A sum of squares for the XY model on a star with six arms

Each site has a spin ½ with Pauli matrices X, Y, Z, and a string is a product of these. Enclose the lowest eigenvalue E₀ of
  (a) H = −X₁X₂ − X₁X₃ − X₁X₄ − X₁X₅ − X₁X₆ − X₁X₇ − Y₁Y₂ − Y₁Y₃ − Y₁Y₄ − Y₁Y₅ − Y₁Y₆ − Y₁Y₇
  (b) H = X₁X₂ + X₁X₃ + X₁X₄ + X₁X₅ + X₁X₆ + X₁X₇ + 3Y₁Y₂ + 3Y₁Y₃ + 3Y₁Y₄ + 3Y₁Y₅ + 3Y₁Y₆ + 3Y₁Y₇

Bounds are rounded outwards (lower ones down, upper ones up). Unless stated otherwise, percentages come from the rounded numbers as printed.

(a) Giving each term its own lowest eigenvalue, E₀ ≥ −12. The aim is to write the energy as a constant plus squares A†A, whose means cannot be negative. H is unchanged by the site permutations (2 3 4 5 6 7) and (2 3). Average the ground state over the group that these generate, and write ≃ between operators that then have equal means. Then H ≃ −6X₁X₂ − 6Y₁Y₂. In A†A, two strings with real coefficients leave a cross term only if they commute, and a relative factor i reverses that. Take
  A₁ = 7X₁ − 2X₂ − 2X₅ − 2X₇ − 2iZ₁Y₂ − 2iY₁Z₃ − 2iY₁Z₄ − 2iZ₁Y₅ − 2iY₁Z₆ − 2iZ₁Y₇
    A₁†A₁ = 85 − 28X₁X₂ − 28X₁X₅ − 28X₁X₇ − 28Y₁Y₂ + 28Z₁Z₃ + 28Z₁Z₄ − 28Y₁Y₅ + 28Z₁Z₆ − 28Y₁Y₇ + 8X₂X₅ + 8X₂X₇ − 8Z₁Z₂ + 8X₅X₇ − 8Z₁Z₅ − 8Z₁Z₇ + 8Y₂Y₅ + 8Y₂Y₇ + 8Z₃Z₄ + 8Z₃Z₆ + 8Z₄Z₆ + 8Y₅Y₇ ≃ 85 − 84X₁X₂ − 84Y₁Y₂ + 60Z₁Z₂ + 24X₂X₃ + 24Y₂Y₃ + 24Z₂Z₃
  A₂ = 2Y₁ + 2Y₄ − 3Y₅ − 2iZ₁X₄ + 2iX₁Z₄ + 3iZ₁X₅ − 3iX₁Z₅
    A₂†A₂ = 43 − 30Y₁Y₅ − 30X₁X₅ − 30Z₁Z₅ − 12Y₄Y₅ − 12X₄X₅ − 12Z₄Z₅ ≃ 43 − 30Y₁Y₂ − 30X₁X₂ − 30Z₁Z₂ − 12Y₂Y₃ − 12X₂X₃ − 12Z₂Z₃
Let W = A₁†A₁ + 2A₂†A₂, and compare it with the energy term by term:
operator | coefficient in W | in 24H
X₁X₂ | −84 + 2·(−30) = −144 | −144
Y₁Y₂ | −84 + 2·(−30) = −144 | −144
Z₁Z₂ | 60 + 2·(−30) = 0 | 0
X₂X₃ | 24 + 2·(−12) = 0 | 0
Y₂Y₃ | 24 + 2·(−12) = 0 | 0
Z₂Z₃ | 24 + 2·(−12) = 0 | 0
1 | 85 + 2·43 = 171 | 0
So 24H ≃ W − 171. As ⟨W⟩ ≥ 0, E₀ ≥ −57/8 = −7.125.

For an upper bound, start from the uniform mixture with X₁X₂ = X₁X₃ = X₁X₄ = X₁X₅ = X₁X₆ = X₁X₇ = 1. With c = cos θ and s = sin θ, U = exp(iθG/2) has U†PU = cP + i·sPG if P anticommutes with G. Apply U in turn for
  G = Z₁Y₃X₆, c₁ = 40/41, s₁ = −9/41
  G = Z₁X₃Y₅, c₂ = 40/41, s₂ = −9/41
  G = Z₁X₃Y₆, c₃ = 40/41, s₃ = −9/41
  G = Z₁X₃Y₇, c₄ = 40/41, s₄ = −9/41
Only products of the fixed strings have nonzero means in the starting state, so ⟨X₁X₂⟩ = ⟨X₁X₄⟩ = c₁c₂c₃c₄ = 2560000/2825761, ⟨X₁X₃⟩ = c₂c₃c₄ = 64000/68921, ⟨X₁X₅⟩ = c₁c₃c₄ = 64000/68921, ⟨X₁X₆⟩ = c₁c₂c₄ = 64000/68921, ⟨X₁X₇⟩ = c₁c₂c₃ = 64000/68921, ⟨Y₁Y₂⟩ = ⟨Y₁Y₄⟩ = 0, ⟨Y₁Y₃⟩ = −s₁ = 9/41, ⟨Y₁Y₅⟩ = −s₂c₃c₄ = 14400/68921, ⟨Y₁Y₆⟩ = −c₂s₃c₄ = 14400/68921, ⟨Y₁Y₇⟩ = −c₂c₃s₄ = 14400/68921. This gives ⟨H⟩ = −2560000/2825761 − 64000/68921 − 2560000/2825761 − 64000/68921 − 64000/68921 − 64000/68921 − 9/41 − 14400/68921 − 14400/68921 − 14400/68921 ≤ −6.3726.

Hence −7.125 ≤ E₀ ≤ −6.3726, a gap of 12% of the trial energy's depth below the spectrum's mean (at 0). Numerically (uncertified) E₀ ≈ −6.9282, so the upper bound has 74% of the slack. Of the unrounded lower bound's slack in the ground state, in shares rounded to add up, the squares in turn hold 42%, 58%.

(b) Term by term, E₀ ≥ −24. Average as before. Then H ≃ 6X₁X₂ + 18Y₁Y₂. Take
  A₁ = 8X₁ + 2X₂ + iY₁Z₂ + 8iZ₁Y₂ − iY₁Z₄ − iY₁Z₅ − iY₁Z₆
    A₁†A₁ = 136 + 48X₁X₂ − 48Z₁Z₂ + 132Y₁Y₂ + 16Z₁Z₄ + 16Z₁Z₅ + 16Z₁Z₆ − 2Z₂Z₄ − 2Z₂Z₅ − 2Z₂Z₆ + 2Z₄Z₅ + 2Z₄Z₆ + 2Z₅Z₆ ≃ 136 + 48X₁X₂ + 132Y₁Y₂
Let W = A₁†A₁:
operator | in W | in 8H
X₁X₂ | 48 | 48
Y₁Y₂ | 132 | 144
1 | 136 | 0
So 8H ≃ W − 136 + 12Y₁Y₂. As ⟨W⟩ ≥ 0 and no string's mean exceeds 1 in size, E₀ ≥ (−136 − 12)/8 = −37/2 = −18.5.

For an upper bound, take the uniform mixture with Y₁Y₂ = Y₁Y₃ = Y₁Y₄ = Y₁Y₅ = Y₁Y₆ = Y₁Y₇ = −1. Only products of the fixed strings have nonzero means, so ⟨X₁X₂⟩ = ⟨X₁X₃⟩ = ⟨X₁X₄⟩ = ⟨X₁X₅⟩ = ⟨X₁X₆⟩ = ⟨X₁X₇⟩ = 0. This gives ⟨H⟩ = 3·(−1) + 3·(−1) + 3·(−1) + 3·(−1) + 3·(−1) + 3·(−1) = −18.

Hence −18.5 ≤ E₀ ≤ −18, a gap of 2.8% of the trial energy's depth below the spectrum's mean (at 0). Numerically E₀ ≈ −18.2045, so the lower bound has 59% of the slack.